7 to 57 fermions held together by a Gaussian well

N identical fermions move in the three-dimensional continuum at zero total momentum, with H = Σpᵢ²/2m + Σv(rᵢⱼ) over all pairs and v(r) = −8 exp(−r²). Units are ħ = m = 1. They have three spin states. Bound the bottom E of the spectrum when these hold 3 + 2 + 2, 4 + 4 + 3, 6 + 6 + 6 or 19 + 19 + 19 particles.

Bounds are rounded outwards (lower ones down, upper ones up), with each boson energy in the summary rounded up. Gaps come from the printed numbers.

Pairs. At zero total momentum H is the sum over pairs of ap² + v with a = 2/N (Hall–Post), so an even pair is above that operator's lowest even level, and an odd pair above its lowest odd one (0 if there is none). Even pairs outnumber odd ones by at most Σ(column − row) over the Young diagram whose columns are the spin populations.
Stars. H is also half the sum, over each choice of a central particle, of the others moving independently around it in ap² + v with a = 1/(N − 1) (Lévy-Leblond). They must fill its levels by Pauli's rule. Let Fₙ be the sum of the lowest n states; labels such as 1p count the levels within a partial wave. A spin state with n particles then contributes [(N − n)Fₙ + nFₙ₋₁]/2.
Upper bounds come from determinants of oscillator orbitals, the lowest being exp(−r²/2s), filled in the order x, y, z, xx, xy, xz, yy, …. With Q quanta, their internal kinetic energy is (Q + (3/2)(N − 1))/2s, and their potential energy is a sum of Talmi integrals Iₖ, the means of v in the densities r²ᵏ exp(−r²/2s). As v is concave in r², any tangent α + λr² lies above it, and that solvable problem bounds E from the same side (envelope theory).

N = 3 + 2 + 2. At a = 2/7 the even and odd levels are at least −4.025 and −1.813. The diagram gives 1, so at least 10 of the 21 pairs are odd, and E ≥ 11 × (−4.025) + 10 × (−1.813) ≥ −62.41. At a = 1/6 the lowest states are at or above −4.859 (1s) and −3.006 (1p ×3), so E ≥ 2 F₃ + 6.5 F₂ + 2 F₁ = 2 × (−10.871) + 6.5 × (−7.865) + 2 × (−4.859) ≥ −82.59. The determinant has Q = 4 and ⟨H⟩ = 6.5/s + (39/4)I₀ + (17/2)I₁ + (11/4)I₂. At s = 0.144, I₀, I₁, … ≈ −5.473, −4.249, −3.299, so ⟨H⟩ ≈ 45.14 − 98.55 and E ≤ −53.41. The tangent at r = 0.732 has α ≈ −7.1900 and λ ≈ 4.6815, so E ≤ 21α + 13√(14λ) ≤ −45.74.

N = 4 + 4 + 3. At a = 2/11 the even and odd levels are at least −4.735 and −2.823. The diagram gives −5, so at least 30 of the 55 pairs are odd, and E ≥ 25 × (−4.735) + 30 × (−2.823) ≥ −203.1. At a = 1/10 the lowest states are at or above −5.509 (1s) and −3.988 (1p ×3), so E ≥ 7 F₄ + 8 F₃ + 1.5 F₂ = 7 × (−17.473) + 8 × (−13.485) + 1.5 × (−9.497) ≥ −244.5. The determinant has Q = 8 and ⟨H⟩ = 11.5/s + (79/4)I₀ + (53/2)I₁ + (35/4)I₂. At s = 0.105, I₀, I₁, … ≈ −6.011, −4.967, −4.105, so ⟨H⟩ ≈ 109.52 − 286.26 and E ≤ −176.7. The tangent at r = 0.655 has α ≈ −7.444 and λ ≈ 5.209, so E ≤ 55α + 23√(22λ) ≤ −163.2.

N = 6 + 6 + 6. At a = 1/9 the even and odd levels are at least −5.386 and −3.798. The diagram gives −27, so at least 90 of the 153 pairs are odd, and E ≥ 63 × (−5.386) + 90 × (−3.798) ≥ −681.2. At a = 1/17 the lowest states are at or above −6.055 (1s), −4.837 (1p ×3), −3.779 (2s) and −3.688 (1d ×5), so E ≥ 18 F₆ + 9 F₅ = 18 × (−28.033) + 9 × (−24.345) ≥ −723.7. The determinant has Q = 21 and ⟨H⟩ = 23.25/s + (2691/64)I₀ + (1131/16)I₁ + (381/32)I₂ + (303/16)I₃ + (603/64)I₄. At s = 0.0799, I₀, I₁, … ≈ −6.4049, −5.5225, −4.7616, −4.1055, −3.5398, so ⟨H⟩ ≈ 290.99 − 827.47 and E ≤ −536.4. The tangent at r = 0.627 has α ≈ −7.522 and λ ≈ 5.400, so E ≤ 153α + 46.5√(36λ) ≤ −502.5.

N = 19 + 19 + 19. At a = 2/57 the even and odd levels are at least −6.478 and −5.509. The diagram gives −456, so at least 1026 of the 1596 pairs are odd, and E ≥ 570 × (−6.478) + 1026 × (−5.509) ≥ −9345. At a = 1/56 the lowest states are at or above −6.900 (1s), −6.190 (1p ×3), −5.527 (2s), −5.499 (1d ×5), −4.874 (2p ×3) and −4.828 (1f ×7), so E ≥ 57 F₁₉ + 28.5 F₁₈ = 57 × (−102.082) + 28.5 × (−97.254) ≥ −8591. The determinant has Q = 126 and ⟨H⟩ = 105/s + ⟨V⟩. At s = 0.0412, ⟨H⟩ ≈ 2549 − 9587 and E ≤ −7038. The tangent at r = 0.535 has α ≈ −7.7286 and λ ≈ 6.0087, so E ≤ 1596α + 210√(114λ) ≤ −6838.

Summary. The first bound puts every pair in the even level. The gap is between the best lower bound and the upper one, relative to the size of the lower bound.
N | no Pauli rule | parity | stars | upper bound | gap
3 + 2 + 2 | −84.53 | −62.41 | −82.59 | −53.41 | 14% (parity)
4 + 4 + 3 | −260.5 | −203.1 | −244.5 | −176.7 | 13% (parity)
6 + 6 + 6 | −824.1 | −681.2 | −723.7 | −536.4 | 21% (parity)
19 + 19 + 19 | −10339 | −9345 | −8591 | −7038 | 18% (stars)
Subtracting the energy of a Gaussian state of as many bosons proves that antisymmetry costs at least −62.41 + 84.21 = 21.80 for N = 7, −203.1 + 260.0 = 56.9 for N = 11, −681.2 + 823.4 = 142.2 for N = 18 and −8591 + 10336 = 1745 for N = 57.